Bazley's projection for a perturbed oscillator in three dimensions

(a) A particle in three dimensions has H = −∇² + V with V = V₀ + P, V₀ = r² and P = 12/(r⁴ + r² + 1) (ħ²/2m = 1). E₀ is its lowest energy with angular momentum ℓ = 2. Bound E₀ from below using only matrix elements of 1/P.
(b) As in (a), with ℓ = 3.

Bounds are rounded outwards (lower ones down, upper ones up). Gaps and percentages come from the rounded numbers as printed.

(a) Writing ψ = r²Yf(r), with Y a spherical harmonic, makes f a radial function in 7 dimensions, with ∇²f = f″ + 6f′/r and weight r⁶.

With V₀ alone the levels are eₙ = 4n + 7, so E₀ ≥ 7. As P > 0, Cauchy–Schwarz gives P ≥ Σ|φᵢ⟩(M⁻¹)ᵢⱼ⟨φⱼ| over the first few eigenfunctions, with Mᵢⱼ = (φᵢ, φⱼ/P). This leaves all other levels unmoved. Here 1/P = r⁴/12 + r²/12 + 1/12. In units of ‖φ₀‖², integrals are averages over e^(−r²), with ⟨rⁿ⁺²⟩/⟨rⁿ⟩ = (n + 7)/2.

Start with φ₀ = e^(−r²/2):
  M₀₀ = ⟨1/12 + r²/12 + r⁴/12⟩ = 1/12 + 7/24 + 21/16 = 27/16
The lowest level moves to 7 + 16/27 = 205/27, which is under e₁ = 11 and so bounds E₀.

Add φ₁ = (1 − 2r²/7)e^(−r²/2), of energy 11 and squared norm 2/7:
  M₀₁ = ⟨1/12 + 5r²/84 + 5r⁴/84 − r⁶/42⟩ = 1/12 + 5/24 + 15/16 − 33/16 = −5/6
  M₁₁ = ⟨1/12 + r²/28 + 25r⁴/588 − 2r⁶/49 + r⁸/147⟩ = 1/12 + 1/8 + 75/112 − 99/28 + 429/112 = 197/168
On this span the operator is diag(e) + M⁻¹diag(‖φ‖²) = [[81955/10357, 1920/10357], [6720/10357, 117815/10357]]. Its characteristic equation 10357E² − 199770E + 931025 = 0 has no root below 7.87, which is under e₂ = 15 and so bounds E₀.

Upper bound. Take f = (1 + r² + r⁴)φ with φ = e^(−3r²/4), where the prefactor cancels the denominator of P. Averaging over the normalized φ², ⟨rⁿ⁺²⟩/⟨rⁿ⟩ = (n + 7)/3, so ⟨r²⟩ = 7/3, ⟨r⁴⟩ = 7, ⟨r⁶⟩ = 77/3, ⟨r⁸⟩ = 1001/9 and ⟨r¹⁰⟩ = 5005/9. Then
  norm = ⟨r⁸ + 2r⁶ + 3r⁴ + 2r² + 1⟩ = 1001/9 + 154/3 + 21 + 14/3 + 1 = 1703/9
  kinetic = ⟨9r¹⁰/4 − 15r⁸/2 + 19r⁶/4 + 5r⁴/2 + r²/4⟩ = 5005/4 − 5005/6 + 1463/12 + 35/2 + 7/12 = 6685/12
  potential = ⟨r¹⁰ + 2r⁸ + 3r⁶ + 14r⁴ + 13r² + 12⟩ = 5005/9 + 2002/9 + 77 + 98 + 91/3 + 12 = 8963/9
and E₀ ≤ (6685/12 + 8963/9)/(1703/9) = 55907/6812 < 8.21.

So 7.87 ≤ E₀ ≤ 8.21, a gap of 33% of the shift that P causes (1.03). Numerically (uncertified) E₀ ≈ 8.033. On the same scale the lower bounds 7.00, 7.59 and 7.87 miss it by 100%, 43% and 16%, and the upper by 17%.

(b) Writing ψ = r³Yf(r), with Y a spherical harmonic, makes f a radial function in 9 dimensions, with ∇²f = f″ + 8f′/r and weight r⁸.

With V₀ alone the levels are eₙ = 4n + 9, so E₀ ≥ 9. Here 1/P = r⁴/12 + r²/12 + 1/12. In units of ‖φ₀‖², integrals are averages over e^(−r²), with ⟨rⁿ⁺²⟩/⟨rⁿ⟩ = (n + 9)/2.

Start with φ₀ = e^(−r²/2):
  M₀₀ = ⟨1/12 + r²/12 + r⁴/12⟩ = 1/12 + 3/8 + 33/16 = 121/48
The lowest level moves to 9 + 48/121 = 1137/121, which is under e₁ = 13 and so bounds E₀.

Add φ₁ = (1 − 2r²/9)e^(−r²/2), of energy 13 and squared norm 2/9:
  M₀₁ = ⟨1/12 + 7r²/108 + 7r⁴/108 − r⁶/54⟩ = 1/12 + 7/24 + 77/48 − 143/48 = −1
  M₁₁ = ⟨1/12 + 5r²/108 + 49r⁴/972 − 8r⁶/243 + r⁸/243⟩ = 1/12 + 5/24 + 539/432 − 143/27 + 715/144 = 29/24
On this span the operator is diag(e) + M⁻¹diag(‖φ‖²) = [[22605/2357, 256/2357], [1152/2357, 93859/7071]]. Its characteristic equation 7071E² − 161674E + 899787 = 0 has no root below 9.57, which is under e₂ = 17 and so bounds E₀.

Upper bound. Take f = (1 + r² + r⁴)φ with φ = e^(−3r²/4), where the prefactor cancels the denominator of P. Averaging over the normalized φ², ⟨rⁿ⁺²⟩/⟨rⁿ⟩ = (n + 9)/3, so ⟨r²⟩ = 3, ⟨r⁴⟩ = 11, ⟨r⁶⟩ = 143/3, ⟨r⁸⟩ = 715/3 and ⟨r¹⁰⟩ = 12155/9. Then
  norm = ⟨r⁸ + 2r⁶ + 3r⁴ + 2r² + 1⟩ = 715/3 + 286/3 + 33 + 6 + 1 = 1121/3
  kinetic = ⟨9r¹⁰/4 − 15r⁸/2 + 19r⁶/4 + 5r⁴/2 + r²/4⟩ = 12155/4 − 3575/2 + 2717/12 + 55/2 + 3/4 = 18071/12
  potential = ⟨r¹⁰ + 2r⁸ + 3r⁶ + 14r⁴ + 13r² + 12⟩ = 12155/9 + 1430/3 + 143 + 154 + 39 + 12 = 19577/9
and E₀ ≤ (18071/12 + 19577/9)/(1121/3) < 9.852.

So 9.570 ≤ E₀ ≤ 9.852, a gap of 41% of the shift that P causes (0.685). Numerically (uncertified) E₀ ≈ 9.6847. On the same scale the lower bounds 9.000, 9.396 and 9.570 miss it by 100%, 42% and 17%, and the upper by 24%.